Bounding H² instead of H: seven Pauli strings on two qubits

Each site has a spin ½ with Pauli matrices X, Y, Z, and a string is a product of these. Enclose the lowest eigenvalue E₀ of
  (a) H = 3X₁ + Z₁ + 2Y₁ + Y₁X₂ + X₁Z₂ − 4Z₁Z₂ + 3Y₁Z₂
  (b) H = 3X₁ + 3Z₁ + 3Y₁ + 3Y₁X₂ + X₁Z₂ − 3Z₁Z₂ − 2Y₁Z₂
  (c) H = −2X₁ − Z₁ + 2Y₁ + Y₁X₂ − X₁Z₂ + 2Z₁Z₂ + Y₁Z₂
  (d) H = −X₁ + Z₁ − 2Y₁ + 2Y₁X₂ + 3X₁Z₂ + Z₁Z₂ + 2Y₁Z₂

Bounds are rounded outwards (lower ones down, upper ones up). Percentages come from the rounded numbers as printed.

(a) A sum Σ aP of mutually anticommuting strings squares to Σ a², so it is at least −√(Σ a²). Splitting the terms into such groups,
  3X₁ − 4Z₁Z₂ + 3Y₁Z₂ ≥ −√(9 + 16 + 9) = −√34
  Z₁ + 2Y₁ + X₁Z₂ ≥ −√(1 + 4 + 1) = −√6
  Y₁X₂ ≥ −1
and E₀ ≥ −1 − √6 − √34 ≥ −9.2805.

In H², only commuting pairs leave cross terms:
  2(3X₁)(X₁Z₂) = 6Z₂
  2(Z₁)(−4Z₁Z₂) = −8Z₂
  2(2Y₁)(Y₁X₂) = 4X₂
  2(2Y₁)(3Y₁Z₂) = 12Z₂
  2(Y₁X₂)(X₁Z₂) = −2Z₁Y₂
  2(Y₁X₂)(−4Z₁Z₂) = −8X₁Y₂
So H² = 41 + 10Z₂ + 4X₂ − 2Z₁Y₂ − 8X₁Y₂.

Grouping again,
  4X₂ + 10Z₂ − 8X₁Y₂ − 2Z₁Y₂ ≤ √(16 + 100 + 64 + 4) = 2√46
Thus H² ≤ 41 + 2√46 and E₀ ≥ −7.3868.

For an upper bound, take the state (unnormalized, with Z = 1 on ↑):
  6|↑↑⟩ + (−2 − 3i)|↓↑⟩ − 3i|↓↓⟩ on sites 1 and 2, with ⟨X₁⟩ = ⟨X₁Z₂⟩ = −12/29, ⟨Y₁⟩ = ⟨Y₁X₂⟩ = ⟨Y₁Z₂⟩ = −18/29, ⟨Z₁⟩ = 7/29, ⟨Z₁Z₂⟩ = 16/29
This gives ⟨H⟩ = 3·(−12/29) + 7/29 + 2·(−18/29) − 18/29 − 12/29 − 4·(16/29) + 3·(−18/29) = −213/29 ≤ −7.3448.

Hence −7.3868 ≤ E₀ ≤ −7.3448, a gap of 0.57% of the trial energy's depth below the spectrum's mean (at 0). Numerically (uncertified) E₀ ≈ −7.38679, so the upper bound has over 99% of the slack.

(b) Grouping the terms,
  3X₁ + 3Z₁ + 3Y₁X₂ − 2Y₁Z₂ ≥ −√(9 + 9 + 9 + 4) = −√31
  3Y₁ + X₁Z₂ − 3Z₁Z₂ ≥ −√(9 + 1 + 9) = −√19
and E₀ ≥ −√19 − √31 ≥ −9.9267.

The cross terms are
  2(3X₁)(X₁Z₂) = 6Z₂
  2(3Z₁)(−3Z₁Z₂) = −18Z₂
  2(3Y₁)(3Y₁X₂) = 18X₂
  2(3Y₁)(−2Y₁Z₂) = −12Z₂
  2(3Y₁X₂)(X₁Z₂) = −6Z₁Y₂
  2(3Y₁X₂)(−3Z₁Z₂) = −18X₁Y₂
So H² = 50 − 24Z₂ + 18X₂ − 6Z₁Y₂ − 18X₁Y₂.

Grouping again,
  18X₂ − 24Z₂ − 18X₁Y₂ − 6Z₁Y₂ ≤ √(324 + 576 + 324 + 36) = 6√35
Thus H² ≤ 50 + 6√35 and E₀ ≥ −9.2465.

For an upper bound, start from the state with Y₁X₂ = −1, Z₁Z₂ = 1. With c = cos θ and s = sin θ, U = exp(iθG/2) has U†PU = cP + i·sPG if P anticommutes with G. Apply U in turn for
  G = X₁X₂, c₁ = 21/29, s₁ = −20/29
  G = X₁Z₂, c₂ = 21/29, s₂ = −20/29
  G = Z₁X₂, c₃ = 24/25, s₃ = 7/25
Only products of the fixed strings have nonzero means in the starting state, so ⟨X₁⟩ = −c₁s₃ = −147/725, ⟨Z₁⟩ = s₁c₂ = −420/841, ⟨Y₁⟩ = s₂c₃ = −96/145, ⟨Y₁X₂⟩ = −c₁c₃ = −504/725, ⟨X₁Z₂⟩ = 0, ⟨Z₁Z₂⟩ = c₂c₃ = 504/725, ⟨Y₁Z₂⟩ = s₁s₂ = 400/841. This gives ⟨H⟩ = 3·(−147/725) + 3·(−420/841) + 3·(−96/145) + 3·(−504/725) − 3·(504/725) − 2·(400/841) ≤ −9.2149.

Hence −9.2465 ≤ E₀ ≤ −9.2149, a gap of 0.34% of the trial energy's depth below the spectrum's mean (at 0). Numerically E₀ ≈ −9.2464, so the upper bound has over 99% of the slack.

(c) Grouping the terms,
  −2X₁ − Z₁ + Y₁X₂ + Y₁Z₂ ≥ −√(4 + 1 + 1 + 1) = −√7
  2Y₁ − X₁Z₂ + 2Z₁Z₂ ≥ −√(4 + 1 + 4) = −3
and E₀ ≥ −3 − √7 ≥ −5.6458.

The cross terms are
  2(−2X₁)(−X₁Z₂) = 4Z₂
  2(−Z₁)(2Z₁Z₂) = −4Z₂
  2(2Y₁)(Y₁X₂) = 4X₂
  2(2Y₁)(Y₁Z₂) = 4Z₂
  2(Y₁X₂)(−X₁Z₂) = 2Z₁Y₂
  2(Y₁X₂)(2Z₁Z₂) = 4X₁Y₂
So H² = 16 + 4Z₂ + 4X₂ + 2Z₁Y₂ + 4X₁Y₂.

Grouping again,
  4X₂ + 4Z₂ + 4X₁Y₂ + 2Z₁Y₂ ≤ √(16 + 16 + 16 + 4) = 2√13
Thus H² ≤ 16 + 2√13 and E₀ ≥ −4.8178.

For an upper bound, take the state:
  (3 + 3i)|↑↑⟩ + (1 + 4i)|↑↓⟩ + 6|↓↑⟩ + |↓↓⟩ on sites 1 and 2, with ⟨X₁⟩ = 19/36, ⟨Y₁⟩ = −11/18, ⟨Z₁⟩ = −1/36, ⟨X₁Z₂⟩ = 17/36, ⟨Y₁X₂⟩ = −3/4, ⟨Y₁Z₂⟩ = −7/18, ⟨Z₁Z₂⟩ = −17/36
This gives ⟨H⟩ = −2·(19/36) + 1/36 + 2·(−11/18) − 3/4 − 17/36 + 2·(−17/36) − 7/18 = −173/36 ≤ −4.8055.

Hence −4.8178 ≤ E₀ ≤ −4.8055, a gap of 0.26% of the trial energy's depth below the spectrum's mean (at 0). Numerically E₀ ≈ −4.81779, so the upper bound has over 99% of the slack.

(d) Grouping the terms,
  −X₁ + Z₁ + 2Y₁X₂ + 2Y₁Z₂ ≥ −√(1 + 1 + 4 + 4) = −√10
  −2Y₁ + 3X₁Z₂ + Z₁Z₂ ≥ −√(4 + 9 + 1) = −√14
and E₀ ≥ −√10 − √14 ≥ −6.9040.

The cross terms are
  2(−X₁)(3X₁Z₂) = −6Z₂
  2(Z₁)(Z₁Z₂) = 2Z₂
  2(−2Y₁)(2Y₁X₂) = −8X₂
  2(−2Y₁)(2Y₁Z₂) = −8Z₂
  2(2Y₁X₂)(3X₁Z₂) = −12Z₁Y₂
  2(2Y₁X₂)(Z₁Z₂) = 4X₁Y₂
So H² = 24 − 12Z₂ − 8X₂ − 12Z₁Y₂ + 4X₁Y₂.

Grouping again,
  −8X₂ − 12Z₂ + 4X₁Y₂ − 12Z₁Y₂ ≤ √(64 + 144 + 16 + 144) = 4√23
Thus H² ≤ 24 + 4√23 and E₀ ≥ −6.5715.

For an upper bound, take the state:
  (1 − 2i)|↑↑⟩ − 7|↑↓⟩ + (−1 + 4i)|↓↑⟩ + (−5 − 5i)|↓↓⟩ on sites 1 and 2, with ⟨X₁⟩ = 52/121, ⟨Y₁⟩ = 74/121, ⟨Z₁⟩ = −13/121, ⟨X₁Z₂⟩ = −8/11, ⟨Y₁X₂⟩ = −86/121, ⟨Y₁Z₂⟩ = −6/11, ⟨Z₁Z₂⟩ = −1/11
This gives ⟨H⟩ = −52/121 − 13/121 − 2·(74/121) + 2·(−86/121) + 3·(−8/11) − 1/11 + 2·(−6/11) = −72/11 ≤ −6.5454.

Hence −6.5715 ≤ E₀ ≤ −6.5454, a gap of 0.40% of the trial energy's depth below the spectrum's mean (at 0). Numerically E₀ ≈ −6.5714, so the upper bound has over 99% of the slack.